The scattering parameter of the finite-range potential (1 − 2r)² in four dimensions, ℓ = 0, bounded by its Born series

In the continuum in four dimensions, H = −∇² + g v(r) (ħ = 1, mass ½), with v(r) = (1 − 2r)² for r < 1 and v = 0 beyond. At zero energy and ℓ = 0 the radial function R approaches 1 − a/r². How tightly do N Born terms confine a at g = 100 and g = −13.9, and what changes with ℓ = 1?

Bounds are rounded outwards (lower ones down, upper ones up), as is the limit on the eigenvalues x, but coefficients in formulas go to the nearest. Percentages, except shares of μ, come from the printed numbers.

Expand R = Σ(−g)ⁿfₙ from the free solution f₀ = 1. Later orders are bounded and solve −fₙ₊₁″ − 3fₙ₊₁′/r = v fₙ with fₙ₊₁′(1) = −2fₙ₊₁(1). Then a = m₀g − m₁g² + m₂g³ − …, with mₙ = fₙ₊₁(1).

v f₀ = 1 − 4r + 4r²
f₁ = 1/12 − r²/8 + 4r³/15 − r⁴/6
m₀ = 7/120 ≈ 0.05833333
v f₁ = 1/12 − r/3 + 5r²/24 + 23r³/30 − 26r⁴/15 + 26r⁵/15 − 2r⁶/3
f₂ = 191/33600 − r²/96 + r³/45 − 5r⁴/576 − 23r⁵/1050 + 13r⁶/360 − 26r⁷/945 + r⁸/120
m₁ = 29/7560 ≈ 0.003835979
v f₂ = 191/33600 − 191r/8400 + 69r²/5600 + 23r³/360 − 401r⁴/2880 + 2563r⁵/25200 + 2243r⁶/25200 − 2453r⁷/9450 + 1987r⁸/7560 − 271r⁹/1890 + r¹⁰/30
f₃ = 79043/209563200 − 191r²/268800 + 191r³/126000 − 23r⁴/44800 − 23r⁵/12600 + 401r⁶/138240 − 2563r⁷/1587600 − 2243r⁸/2016000 + 223r⁹/85050 − 1987r¹⁰/907200 + 271r¹¹/270270 − r¹²/5040
m₂ = 239159/943488000 ≈ 0.0002534839
m₃ ≈ 0.00001675553, m₄ ≈ 1.107581×10⁻⁶, m₅ ≈ 7.321395×10⁻⁸, m₆ ≈ 4.839629×10⁻⁹

These are moments of a positive measure μ on the eigenvalues x of the Birman–Schwinger kernel K = √v (−∇²)⁻¹ √v, and a = ∫ g dμ/(1 + gx). Here Tr K = 1/12 ≈ 0.083333 and Tr K² = 223/50400 ≈ 0.0044246, which exceeds each x², so 0 < x < 1/15. For g > −15, Jensen's inequality for dμ shows that (7g/120)/(1 + 29g/441) is below a for repulsion and above it for attraction. For x dμ it gives a ≤ 7g/120 − (29g²/7560)/(1 + 0.0660806g). For (1 − 15x)dμ, whose mean is (m₁ − 15m₂)/(m₀ − 15m₁) = 707/16640, it gives a ≥ (832g/380205)/(1 + 707g/16640) + 0.0561450g/(1 + g/15). With m₀m₂ − m₁² ≈ 7.1826×10⁻⁸, m₀m₃ − m₁m₂ ≈ 5.0471×10⁻⁹ and m₁m₃ − m₂² ≈ 1.9781×10⁻¹¹, the two-point Gauss rule sharpens the first formula to (7g/120 + 0.000263023g²)/(1 + 0.0702686g + 0.000275400g²). Decimals are shown rounded, while these formulas, the Born sums and the bounds use unrounded ones. The tables use such rules for N moments, fixing nodes at the ends of the range as needed (Radau, Lobatto), and gaps are relative to a as found by direct integration.

At g = 100 the series diverges, its radius being below m₀/m₁ ≈ 15.21:
N | Born sum | lower | upper | gap
1 | 5.833 | 0.760 | 5.84 | 647%
2 | −32.53 | 0.769 | 0.830 | 7.8%
3 | 221.0 | 0.774 | 0.7914 | 2.2%
4 | −1455 | 0.78505 | 0.7902 | 0.66%
5 | 9621 | 0.78508 | 0.785309 | 0.029%
6 | −63590 | 0.7852536 | 0.785300 | 0.0059%
7 | 420400 | 0.7852543 | 0.78525868 | 0.00056%
Direct integration (uncertified) gives 0.78525807, so the upper bound has 96% of the slack at N = 4. The hard sphere's a ≤ 1 beats the upper bound up to N = 1.

At g = −13.9 the sector has no bound state, since 13.9 < 15:
N | Born sum | lower | upper | gap
1 | −0.8108 | −11.06 | −0.81 | 103%
2 | −1.552 | −10.92 | −9.43 | 15%
3 | −2.233 | −10.72 | −9.907 | 8.2%
4 | −2.858 | −10.20 | −9.93789 | 2.6%
5 | −3.433 | −9.9416 | −9.938169 | 0.035%
6 | −3.961 | −9.93833 | −9.93818089 | 0.0015%
Direct integration (uncertified) gives −9.93818112, so the four-term sum misses by 71% and the Gauss rule by 0.0029%.

With ℓ = 1, R approaches r − a/r³, R/r = Σ(−g)ⁿfₙ, f₀ = 1 and −fₙ₊₁″ − 5fₙ₊₁′/r = v fₙ with fₙ₊₁′(1) = −4fₙ₊₁(1):
v f₀ = 1 − 4r + 4r²
f₁ = 1/24 − r²/12 + 4r³/21 − r⁴/8
m₀ = 1/42 ≈ 0.02380952
v f₁ = 1/24 − r/6 + r²/12 + 11r³/21 − 205r⁴/168 + 53r⁵/42 − r⁶/2
f₂ = 31/23520 − r²/288 + r³/126 − r⁴/384 − 11r⁵/945 + 41r⁶/2016 − 53r⁷/3234 + r⁸/192
m₁ = 185/266112 ≈ 0.0006951960
m₂ ≈ 0.00002058801, m₃ ≈ 6.105952×10⁻⁷
Now Tr K = 1/24 ≈ 0.041667, so 0 < x < 1/24. For g > −24, 0.0220824g/(1 + 21304g/754845) + 0.00172717g/(1 + g/24) ≤ a ≤ g/42 − (185g²/266112)/(1 + 0.0296147g). At g = 100 that is 0.611 ≤ a ≤ 0.6261, around the integrated 0.621808, a gap of 2.4% instead of 2.2%. The Gauss rule (g/42 + 0.0000829515g²)/(1 + 0.0326822g + 0.0000895660g²) gives a ≥ 0.621716. Numerically, the largest x is 1/33.71 instead of 1/15.13, and its share of μ 98% instead of 99%.